Inner projections for two particles on a sphere, with Lorentzian repulsion

Two spin-½ fermions on the surface of a sphere in ℝ³ have H = −½(∇₁² + ∇₂²) + V, with V = 5/(1 + r²) along the chord r, for unit radius. E is the second level of symmetry ³Dᵉ, whose states are functions of r times x₁y₁ − x₂y₂.

Bounds are rounded outwards (lower ones down, upper ones up). Gaps come from the printed numbers.

Write the state as f(r) times the free state with orbital momenta 0 and 2. On f, H = 3 + K + V, and means ⟨…⟩ have the weight r³(4 − r²) on [0, 2]. Here Krᵏ = ¼k(k + 6) rᵏ − k(k + 2) rᵏ⁻², so Kr² = −8 + 4r² and Kr³ = −15r + (27/4)r³. Its levels are 0, 4, 10, 18, … ⟨Krᵏ⟩ = 0 and ⟨r⟩ = 48/35 give ⟨r²⟩ = 2, ⟨r³⟩ = 64/21, ⟨r⁴⟩ = 24/5, ⟨r⁵⟩ = 256/33, ⟨r⁶⟩ = 64/5, ⟨r⁷⟩ = 3072/143 and ⟨r⁸⟩ = 256/7.

Schwarz's inequality gives V ≥ |g⟩⟨g|/⟨g²/V⟩ for any g. Choosing g = (K − ε)f makes this weaker repulsion solvable: it lifts as many of K's levels above ε as the quadratic form G = ⟨fg⟩ + ⟨g²/V⟩ has negative directions. Try f = 1 − (1/2)r², with Kf = 4 − 2r² and 1/V = (1 + r²)/5:
⟨f²⟩ = ⟨1 − r² + (1/4)r⁴⟩ = 1 − 2 + 6/5 = 1/5
⟨(1 + r²)f²⟩ = ⟨1 − (3/4)r⁴ + (1/4)r⁶⟩ = 1 − 18/5 + 16/5 = 3/5.
So G = (3/25)(ε − 4)² − (1/5)(ε − 4), negative from 4.000 to 5.667. Hence E − 3 ≥ 5.666.

At ε = 6.081, one of two levels must be lifted:
f = 1 − 0.0045r² − 0.299r³
g = −6.045 + 4.485r + 0.0093645r² − 0.200031r³
⟨fg⟩ ≈ −0.6699553
⟨g²/V⟩ ≈ 0.6699312.
G ≈ −0.0000241 < 0, so E − 3 ≥ 6.081. Bazley's projection on 2, 3, 4, 8 and 16 of K's eigenfunctions gives 5.902, 6.067, 6.0799, 6.08143462 and 6.081435027.

Building f from the first n of 1, r², r³, …, with Rayleigh–Ritz in the same, encloses E − 3. Gaps are relative to V's shift of this level, about 2.08.
n | lower | upper | gap | time
3 | 6.08113 | 6.08147 | 0.016% | 10 ms
4 | 6.08116 | 6.08147 | 0.015% | 10 ms
6 | 6.0814313 | 6.0814352 | 0.00019% | 30 ms
8 | 6.081434998 | 6.081435028 | 1.4×10⁻⁶% | 40 ms
So, with Bazley's lower bound, 9.081435027 ≤ E ≤ 9.081435028.